Quantum bond vibrations in a C₁₆H₁₄ skeleton with one four-membered ring and one six-membered ring

In a Su–Schrieffer–Heeger model without Coulomb terms, 16 π electrons in all, each of spin ½, move on 16 carbon atoms, bonded along 1–2–3–4–5–6–7–8–9–10–11–12–13–14–9, 5–16, 8–15–10. The one-electron matrix h has −t on each of the 17 bonds, and each t is the coordinate of its own untruncated oscillator, with the potential (t − 1)²/κ and the quantum ω. In units of an unstrained bond's hopping, κ = 1 and ω = 0.2. Enclose the ground energy E, counted from the free oscillators' zero-point energy.

Bounds are rounded outwards (lower ones down, upper ones up), and both terms of a bond's energy are rounded so as to lower it. The tables' gaps come from the printed numbers.

At t = 1, det(x + h) = x¹⁶ − 17x¹⁴ + 112x¹² − 368x¹⁰ + 644x⁸ − 589x⁶ + 253x⁴ − 38x² + 1. The occupied Hückel levels are −2.441, −1.997, −1.623, −1.438, −1.130, −0.902, −0.474, −0.182, which before rounding give −20.375. A Lewis structure that doubles 1–2, 3–4, 5–16, 6–7, 8–15, 9–14, 10–11, 12–13, at t = 2, gives E ≤ −8·3 = −24.

At any geometry the electrons' energy is at least −tr|X|, with X = h − μ, and tr|X| ≤ tr(A + XA⁻¹X)/2 for every matrix A > 0. That is quadratic in the t's, so H lies above a set of softened harmonic oscillators. For μ = 0 and a diagonal A, each atom adds −A/2. A bond gains −ct², with c the mean of 1/A on its two atoms, and its ground energy is −c/(1 − κc) + (ω/2)(√(1 − κc) − 1).
A = 2.5, as in McClelland's bound, gives E ≥ −16·1.25 − 17(0.6667 + 0.0226) = −31.7181. Better, take A = 1.9 on the two atoms with one bond, 2.4 on the ten atoms with two bonds and 2.8 on the four atoms with three bonds:
one bond of type 1–2: c = 215/456, 1 − κc = 241/456, energy −0.8922 − 0.0274
one bond of type 1–3: c = 235/532, 1 − κc = 297/532, energy −0.7913 − 0.0253
six bonds of type 2–2: c = 5/12, 1 − κc = 7/12, energy −0.7143 − 0.0237
seven bonds of type 2–3: c = 65/168, 1 − κc = 103/168, energy −0.6311 − 0.0217
two bonds of type 3–3: c = 5/14, 1 − κc = 9/14, energy −0.5556 − 0.0199
So E ≥ −(2·1.9 + 10·2.4 + 4·2.8)/2 − 1·0.9196 − 1·0.8166 − 6·0.738 − 7·0.6528 − 2·0.5755 = −31.3848.

From above, relaxing the bonds to t = 1 + κp, with p the bond order, moves the levels to −3.72, −3.17, −2.69, −2.35, −1.78, −1.64, −1.12, −0.73, at an elastic cost of 7.121. From the unrounded levels, that determinant gives E ≤ −27.281, and mixing in states with one phonon and one electron–hole pair gives E ≤ −27.400 (30 ms). The unrounded levels' HOMO–LUMO gap goes from 0.364 to 1.463. The tables give upper minus lower bound relative to the upper bound's gain over Hückel, here 7.025. The choice A = |X|, with μ at the Fermi level, makes the inequality exact at one geometry. At the relaxed one its diagonal is 1.81, 2.28, 2.15, 2.12, 2.54, 2.08, 2.16, 2.32, 2.31, 2.36, 2.17, 2.19, 2.18, 2.20, 1.88, 1.65. The first two rows are worked above, and each later bound is a separate certificate with a full matrix A.
A | E ≥ | gap
a number | −31.7181 | 61%
by number of bonds | −31.3848 | 57%
|X| with every t ≈ 1.59 | no bound: the oscillators are unstable | undefined
|X| at the relaxed geometry | −27.931 | 7.6%
optimized (10 ms) | −27.909 | 7.2%

At the relaxed geometry the comparison potential touches the true one and is convex, so for classical nuclei that geometry is the global minimum (to 10⁻⁶ in energy). The optimized A leaves frequencies of 0.28 to 0.82 times ω. Against the determinant it loses 0.628, 2.8% of that in the potential's minimum and 97.2% in zero-point energy, while the phonon admixture gains 0.119. Uncertified:
bonds | Hückel p | relaxed t | mean t in the lower bound
1–2 | 0.88 | 1.94 | 1.92
2–3 | 0.48 | 1.35 | 1.36
3–4 | 0.80 | 1.89 | 1.86
4–5 | 0.43 | 1.33 | 1.34
5–6 | 0.46 | 1.34 | 1.36
5–16 | 0.76 | 1.88 | 1.84
6–7 | 0.75 | 1.87 | 1.82
7–8 | 0.54 | 1.38 | 1.43
8–9 | 0.20 | 1.12 | 1.18
8–15 | 0.75 | 1.88 | 1.77
9–10 | 0.55 | 1.56 | 1.51
9–14 | 0.73 | 1.75 | 1.71
10–11 | 0.69 | 1.73 | 1.68
10–15 | 0.30 | 1.18 | 1.27
11–12 | 0.59 | 1.57 | 1.59
12–13 | 0.71 | 1.74 | 1.70
13–14 | 0.58 | 1.57 | 1.58

one change | range of relaxed t | E ≥, relaxed A | E ≥, optimized A | E ≤ | gap
ω = 0.03 | as above | −27.379 | −27.378 | −27.300 | 1.1%
ω = 0.3 | as above | −28.255 | −28.209 | −27.452 | 11%
ω = 0.5 | as above | −28.905 | −28.790 | −27.548 | 17%
ω = 1 | as above | −30.528 | −30.139 | −27.742 | 33%
κ = 0.1 | 1.02 to 1.09 | −21.155 | −21.152 | −21.064 | 13%
κ = 0.2 | 1.04 to 1.18 | −21.923 | −21.916 | −21.755 | 12%
κ = 0.3 | 1.05 to 1.27 | −22.683 | −22.672 | −22.449 | 11%
κ = 1.2 | 1.14 to 2.13 | unstable | −29.405 | −28.842 | 6.6%
κ = 1.5 | 1.16 to 2.43 | unstable | −31.657 | −31.024 | 5.9%